A ladder of bounds on the lowest ¹Σ⁺, ³Σ⁺ and ³Π levels of BHeH⁶⁺ (line with spacings R and 2R, R = 1 bohr)

Two electrons move in the continuum around fixed nuclei: B, He and H lie on a line in that order, with spacings R and 2R, where R = 1. In atomic units Ĥ = h₁ + h₂ + 1/r₁₂, with h = −∇²/2 − 5/r_B − 2/r_He − 1/r_H. Energies omit the nuclear repulsion, 10/1 + 2/2 + 5/3 ≈ 12.667. The point group is C∞v, of whose rotations about the z axis only multiples of 45° are used to sort the states. In each of the sectors ¹Σ⁺ (totally symmetric), ³Σ⁺ and ³Π (transforming like x), the levels are E₀ ≤ E₁ ≤ …, with each multiplet counted once. Enclose E₀.

Bounds are rounded outwards (lower ones and ρ down, upper ones up). Percentage gaps come from the printed numbers.

The simplest bound unites the centres. With the hydrogen-like g_A = −∇²/2 − 8/r_A, h = (5/8)g_B + (1/4)g_He + (1/8)g_H, so dropping the repulsion and filling each g's shells gives at least −64 for singlets (1s²) and −40 for triplets (1s 2s). The states of h below −1.65 are counted by the eigenvalues above 1 of its Birman–Schwinger kernel. Expanding that in 1950 Sturmians, with a bound on the rest, shows that eigenvalue number 28 is at most 0.979, so there are only 27: 9×σ + 5×π + 3×δ + φ. Gaussian orbitals |i⟩ approximate those, and 2×π + 3×σ more allow for correlation. Bounds on their residuals prove h ≥ Σ eᵢ|i⟩⟨i| − 1.65(1 − P), where P projects on all 34. These are the main ones used below, with their radius about the centre of charge, their mean inverse distance from each kind of centre (which shows where they sit) and their e:

orbital | √⟨r²⟩ | ⟨1/r_B⟩ | ⟨1/r_He⟩ | ⟨1/r_H⟩ | e
1σ | 0.701 | 4.99 | 1.02 | 0.34 | −14.863
2σ | 0.701 | 1.28 | 2.34 | 0.46 | −7.111
1π | 1.08 | 1.33 | 0.93 | 0.35 | −5.177
3σ | 1.48 | 1.33 | 0.65 | 0.29 | −4.654
4σ | 1.4 | 0.92 | 1.06 | 0.66 | −3.772
5σ | 1.8 | 0.68 | 0.94 | 0.53 | −3.274
2π | 1.6 | 0.77 | 0.83 | 0.44 | −3.200
3π | 2.3 | 0.65 | 0.54 | 0.29 | −2.612
4π | 2.6 | 0.47 | 0.49 | 0.53 | −2.051

¹Σ⁺ has 12·13/2 (σ⊗σ) + 7·8/2 (π⊗π) + 3·4/2 (δ⊗δ) + 1·2/2 (φ⊗φ) = 113 configurations. ³Σ⁺ has 12·11/2 (σ⊗σ) + 7·6/2 (π⊗π) + 3·2/2 (δ⊗δ) = 90 configurations. ³Π has 12·7 (σ⊗π) + 7·3 (π⊗δ) + 3·1 (δ⊗φ) = 108 configurations. Without repulsion a configuration has its bare energy, the sum of its e. A state with an electron outside P is only known to lie above −14.863 − 1.65 = −16.513, a ceiling on every bound from these orbitals. Bazley's projection restores part of the repulsion: by Cauchy–Schwarz, 1/r₁₂ is at least the operator that is (Q r₁₂ Q)⁻¹ on a set Q of configurations and 0 elsewhere, so that replacement lowers every level.

Alone in Q, a configuration is lifted by 1/⟨r₁₂⟩, which is less than its true ⟨1/r₁₂⟩, while the others stay at their bare energies. The lowest few are:

sector | configuration | bare | ⟨r₁₂⟩ | bare + 1/⟨r₁₂⟩ | ⟨1/r₁₂⟩
¹Σ⁺ | (1σ)² | −14.863 − 14.863 = −29.726 | 0.4398 | −27.45 | 3.11
¹Σ⁺ | 1σ 2σ | −14.863 − 7.111 = −21.974 | 1.004 | −20.98 | 1.30
¹Σ⁺ | 1σ 3σ | −14.863 − 4.654 = −19.517 | 1.096 | −18.60 | 1.28
¹Σ⁺ | 1σ 4σ | −14.863 − 3.772 = −18.635 | 1.622 | −18.02 | 0.921
³Σ⁺ | 1σ 2σ | −14.863 − 7.111 = −21.974 | 1.052 | −21.02 | 1.09
³Σ⁺ | 1σ 3σ | −14.863 − 4.654 = −19.517 | 1.128 | −18.63 | 1.06
³Σ⁺ | 1σ 4σ | −14.863 − 3.772 = −18.635 | 1.641 | −18.03 | 0.808
³Σ⁺ | 1σ 5σ | −14.863 − 3.274 = −18.137 | 1.879 | −17.60 | 0.661
³Π | 1σ 1π | −14.863 − 5.177 = −20.040 | 1.006 | −19.05 | 1.19
³Π | 1σ 2π | −14.863 − 3.200 = −18.063 | 1.646 | −17.46 | 0.740
³Π | 1σ 3π | −14.863 − 2.612 = −17.475 | 2.044 | −16.99 | 0.616
³Π | 1σ 4π | −14.863 − 2.051 = −16.914 | 2.715 | −16.55 | 0.464

With Q made of all configurations of the lowest orbitals (33 s in all), each sector's first two levels are bounded as follows:

orbitals | size of Q in ¹Σ⁺ | E₀ ≥ | E₁ ≥ | size of Q in ³Σ⁺ | E₀ ≥ | E₁ ≥ | size of Q in ³Π | E₀ ≥ | E₁ ≥
1 | 1 | −27.453 | −21.974 | 0 | −21.974 | −19.517 | 0 | −20.040 | −18.063
2 | 3 | −27.417 | −20.948 | 1 | −21.024 | −19.517 | 0 | −20.040 | −18.063
4 | 4 | −27.410 | −20.946 | 1 | −21.024 | −19.517 | 2 | −19.045 | −18.063
5 | 7 | −27.367 | −20.942 | 3 | −21.016 | −18.635 | 3 | −19.039 | −18.063
7 | 16 | −27.354 | −20.906 | 10 | −20.990 | −18.619 | 5 | −19.038 | −18.063
13 | 22 | −27.350 | −20.904 | 13 | −20.989 | −18.617 | 18 | −19.001 | −17.436
18 | 47 | −27.329 | −20.882 | 34 | −20.974 | −18.590 | 36 | −18.996 | −17.419
27 | 67 | −27.328 | −20.882 | 49 | −20.974 | −18.589 | 63 | −18.993 | −17.411
30 | 83 | −27.282 | −20.825 | 63 | −20.945 | −18.574 | 81 | −18.970 | −17.408
34 | 113 | −27.055 | −20.796 | 90 | −20.928 | −18.530 | 108 | −18.936 | −17.378

For a normalized ψ of K symmetrized correlated Gaussians, λ = ⟨Ĥ⟩ is an upper bound and r = (Ĥ − λ)ψ is the residual. If λ < ρ ≤ E₁, then (Ĥ − E₀)(Ĥ − ρ) ≥ 0, which gives Temple's E₀ ≥ λ − ‖r‖²/(ρ − λ). Even with half its kinetic energy, h is certified to stay above −30. So with T the electrons' kinetic energy and any s > 0, Ĥ + c ≥ (T + s)/2 for c = 60 + s/2. Dividing the product by Ĥ + c discounts the residual's short wavelengths, and gives the weighted bound E₀ ≥ λ − μ(ρ + c)/(ρ − λ) for a certified μ ≥ 2⟨r|(T + s)⁻¹|r⟩. Both norms are rounded up far enough to cover the rounding of λ.

¹Σ⁺ has ρ = −20.796, s = 20 and c = 70:

K | λ | ‖r‖² | μ | Temple's bound | weighted bound | seconds
2 | −26.209 | 298 | 1.11 | −81.3 | −36.299 | 0.1
4 | −26.605 | 207 | 0.305 | −62.3 | −29.189 | 0.2
8 | −26.732 | 98.0 | 0.0518 | −43.3 | −27.162 | 0.5
16 | −26.7521 | 47.1 | 0.00844 | −34.66 | −26.8219 | 0.9
32 | −26.75546 | 16.0 | 0.000867 | −29.45 | −26.76262 | 2.1
64 | −26.755783 | 6.27 | 5.78×10⁻⁵ | −27.81 | −26.756261 | 5.4
128 | −26.7558039 | 3.15 | 3.77×10⁻⁶ | −27.285 | −26.7558351 | 15

In the last row ρ − λ = 5.9598039, so the weighted bound subtracts 3.77×10⁻⁶·49.204/5.9598039 ≤ 0.0000312.

³Σ⁺ has ρ = −18.53, s = 20 and c = 70:

K | λ | ‖r‖² | μ | Temple's bound | weighted bound | seconds
4 | −20.662 | 138 | 0.302 | −85.4 | −27.953 | 0.1
8 | −20.814 | 93.2 | 0.133 | −61.7 | −23.812 | 0.3
16 | −20.886 | 52.4 | 0.0303 | −43.2 | −21.548 | 0.7
32 | −20.9002 | 20.0 | 0.00435 | −29.34 | −20.9947 | 1.7
64 | −20.90200 | 10.6 | 0.000416 | −25.38 | −20.91103 | 4.6
128 | −20.902162 | 3.34 | 3.84×10⁻⁵ | −22.32 | −20.902996 | 13
256 | −20.902175 | 2.25 | 5.95×10⁻⁶ | −21.851 | −20.902305 | 45

In the last row ρ − λ = 2.372175, so the weighted bound subtracts 5.95×10⁻⁶·51.47/2.372175 ≤ 0.000130.

³Π has ρ = −17.378, s = 20 and c = 70 (its Gaussians also reach ³Φ, which Bazley's bound puts above −16.513):

K | λ | ‖r‖² | μ | Temple's bound | weighted bound | seconds
4 | −18.750 | 127 | 0.234 | −111.4 | −27.725 | 0.2
8 | −18.862 | 65.5 | 0.0572 | −63.0 | −20.891 | 0.5
16 | −18.894 | 33.1 | 0.0111 | −40.8 | −19.280 | 1.2
32 | −18.8995 | 17.0 | 0.00160 | −30.1 | −18.9549 | 2.9
64 | −18.90023 | 6.84 | 0.000281 | −23.40 | −18.90995 | 7.8
128 | −18.90033 | 2.93 | 5.88×10⁻⁵ | −20.83 | −18.90237 | 22
256 | −18.900358 | 2.56 | 1.33×10⁻⁵ | −20.59 | −18.900818 | 83

In the last row ρ − λ = 1.522358, so the weighted bound subtracts 1.33×10⁻⁵·52.622/1.522358 ≤ 0.000460.

Here are the lower bounds together. In brackets is each one's gap to the best upper bound, relative to the ionization energy (the ion's ground energy, from a separate trial function, less this level's upper bound: −14.854 + 26.755 = 11.901 for ¹Σ⁺, −14.854 + 20.902 = 6.048 for ³Σ⁺, −14.854 + 18.900 = 4.046 for ³Π).

method | ¹Σ⁺ | ³Σ⁺ | ³Π
united centres | −64 (313%) | −40 (316%) | −40 (521%)
bare | −29.726 (25%) | −21.974 (18%) | −20.040 (28%)
Bazley, one configuration | −27.453 (5.9%) | −21.024 (2.0%) | −19.046 (3.6%)
Bazley, 34 orbitals | −27.055 (2.5%) | −20.928 (0.43%) | −18.936 (0.88%)
Temple | −27.285 (4.4%) | −21.851 (16%) | −20.59 (42%)
weighted | −26.7558351 (0.00026%) | −20.902305 (0.0021%) | −18.900818 (0.011%)
E₀ ∈ | [−26.7558351, −26.7558039] | [−20.902305, −20.902175] | [−18.900818, −18.900358]

³Σ⁺ − ¹Σ⁺ is in [5.8534989, 5.8536601], and the first row whose bound on ³Σ⁺ proves that order is "bare". ³Π − ¹Σ⁺ is in [7.8549859, 7.8554771], and the first row whose bound on ³Π proves that order is "bare". Adding at least 12.666 for the centres puts ¹Σ⁺ above −14.090, at least 7.882 above separated ground-state B³⁺ + He²⁺ + H⁺ (at most −(5 − 5/16)² ≤ −21.972, by a screened 1s² trial function). Adding at least 12.666 for the centres puts ³Σ⁺ above −8.237, at least 6.263 above separated ground-state B⁴⁺ + He⁺ + H⁺ (−25/2 − 2 = −14.5). The lowest triplet is ³Σ⁺, as the same methods give ³Π ≥ −18.900818, ³Δ ≥ −17.074 and at least −16.513 in every other sector. The last trial functions have these means, which are not bounds (Σ runs over the electrons, and equivalent centres are averaged):

state | kinetic energy | r₁₂ | 1/r₁₂ | Σ1/r_B | Σ1/r_He | Σ1/r_H
¹Σ⁺ | 21.855 | 0.487 | 2.792 | 9.320 | 2.066 | 0.673
³Σ⁺ | 16.435 | 1.11 | 1.031 | 6.166 | 3.365 | 0.807
³Π | 15.168 | 1.12 | 1.067 | 6.116 | 1.932 | 0.691